Consistent marginals for a spin-½ chain with XX, XZ and YY terms

Each site n ∈ ℤ has a spin ½, with Pauli matrices Xₙ, Yₙ, Zₙ, and

H = Σₙ [XₙXₙ₊₁ + XₙZₙ₊₁ − 2 YₙYₙ₊₁].

Bound the ground-state energy per site, e, by requiring a cluster's density matrix to look translation invariant.

Gaps and percentages come from the printed, rounded numbers, unless stated otherwise.

On sites 1…4, sharing each term equally among its copies gives

K = (1/3) (X₁X₂ + X₂X₃ + X₃X₄ + X₁Z₂ + X₂Z₃ + X₃Z₄) − (2/3) (Y₁Y₂ + Y₂Y₃ + Y₃Y₄),

whose translates add up to H. The lowest of the 16 levels of K is −2.5564. So e ≥ −2.557 (bounds are verified and rounded outwards). Averaged over translations, the true state has the same reduced density matrix (marginal) on sites 1, 2, 3 and on 2, 3, 4, and minimizing ⟨K⟩ under that condition raises the bound to −2.432. To see what matters, each row below requires one more operator to have the same mean on all its copies in the cluster. Each was picked for its gain and simplicity, from up to 13 tried at that step.

operator | copies' means in the previous optimal density matrix | e ≥ | part of the full gain so far
YₙYₙ₊₁ | 0.96, 0.59, 0.96 | −2.434 | 98%

The multipliers of these conditions add terms that cancel between translates. Rounded, they give the certificate

K′ = 0.25 X₁X₂ + 0.5 X₂X₃ + 0.25 X₃X₄ + 0.25 X₁Z₂ + 0.5 X₂Z₃ + 0.25 X₃Z₄ − 0.5 Y₁Y₂ − Y₂Y₃ − 0.5 Y₃Y₄.

The lowest of the 16 levels of K′ is −2.4317. So e ≥ −2.432. This beats the last row, because rounding has also made the shares of XₙXₙ₊₁ and XₙZₙ₊₁ unequal.

On sites 1…5, equal shares give −2.3625, and equal marginals on 1…4 and on 2…5 give −2.3105.

operator | copies' means in the previous optimal density matrix | e ≥ | part of the full gain so far | lost if only this row is dropped (from unrounded values)
YₙYₙ₊₁ | 0.91, 0.76, 0.76, 0.91 | −2.3175 | 87% | 33%
XₙZₙ₊₁ | −0.330, −0.293, −0.278, −0.353 | −2.3155 | 90% | 9%
XₙXₙ₊₁ | −0.38, −0.30, −0.30, −0.37 | −2.3111 | 99% | 8%

Rounded, the multipliers of these conditions give

K″ = 0.2 X₁X₂ + 0.3 X₂X₃ + 0.3 X₃X₄ + 0.2 X₄X₅ + 0.2 X₁Z₂ + 0.3 X₂Z₃ + 0.3 X₃Z₄ + 0.2 X₄Z₅ − 0.3 Y₁Y₂ − 0.7 Y₂Y₃ − 0.7 Y₃Y₄ − 0.3 Y₄Y₅.

The lowest of the 32 levels of K″ is −2.3123. So e ≥ −2.3123. The last row's −2.3111 uses the multipliers before rounding, and the full −2.3105 uses all the conditions, in separate certificates.

Matrix-product states of bond dimension χ give e ≤ −2.098 (χ = 2), −2.242 (χ = 4) and −2.250 (χ = 8 to 32). The best product state found has −2.000, so the correlation energy is about 0.250. The table's three lower bounds impose no condition, equal means for the terms of H, and equal marginals. The gap from the third to −2.250 is given relative to the correlation energy.

cluster | states | no condition | terms of H | marginals | gap | time
1, 2 | 4 | −3.415 | −3.415 | −3.415 | 466% | 0.3 s
1, 2, 3 | 8 | −2.433 | −2.432 | −2.432 | 73% | 0.01 s
1…4 | 16 | −2.557 | −2.432 | −2.432 | 73% | 0.01 s
1…5 | 32 | −2.3625 | −2.3111 | −2.3105 | 24% | 0.02 s
1…6 | 64 | −2.407 | −2.311 | −2.3105 | 24% | 0.09 s
1…7 | 128 | −2.330 | −2.277 | −2.276 | 10% | 2 s

Hence −2.276 ≤ e ≤ −2.250. The lower bound comes from the marginals on sites 1…7, by a separate certificate that is not printed. On sites 1…7, operators outside H close 4% of the gap left at −2.277.

uncertified mean | optimum on 4 spins | on 7 | trial state
XₙXₙ₊₁ | −0.397 | −0.301 | −0.259
XₙZₙ₊₁ | −0.362 | −0.277 | −0.242
YₙYₙ₊₁ | 0.836 | 0.849 | 0.874

The optimum has entropy under 0.01 bits on sites 1…4 but 1.00 on 1, 2, 3, a drop that no translation-invariant state can have. On 1…7 the drop is 0.26 bits.

With coefficient g on O = YₙYₙ₊₁, equal marginals within sites 1…6 and freshly optimized trial states with χ ≤ 16 give:

g | e ≥ | e ≤ | product state | gap | ⟨O⟩ at the optimum | in the trial state
−0.5 | −1.332 | −1.309 | −1.207 | 23% | 0.365 | 0.288
−1 | −1.575 | −1.507 | −1.207 | 23% | 0.593 | 0.512
−2 | −2.3105 | −2.250 | −2.000 | 24% | 0.839 | 0.874
−3 | −3.201 | −3.166 | −3.000 | 21% | 0.926 | 0.944
−4 | −4.146 | −4.125 | −4.000 | 17% | 0.960 | 0.969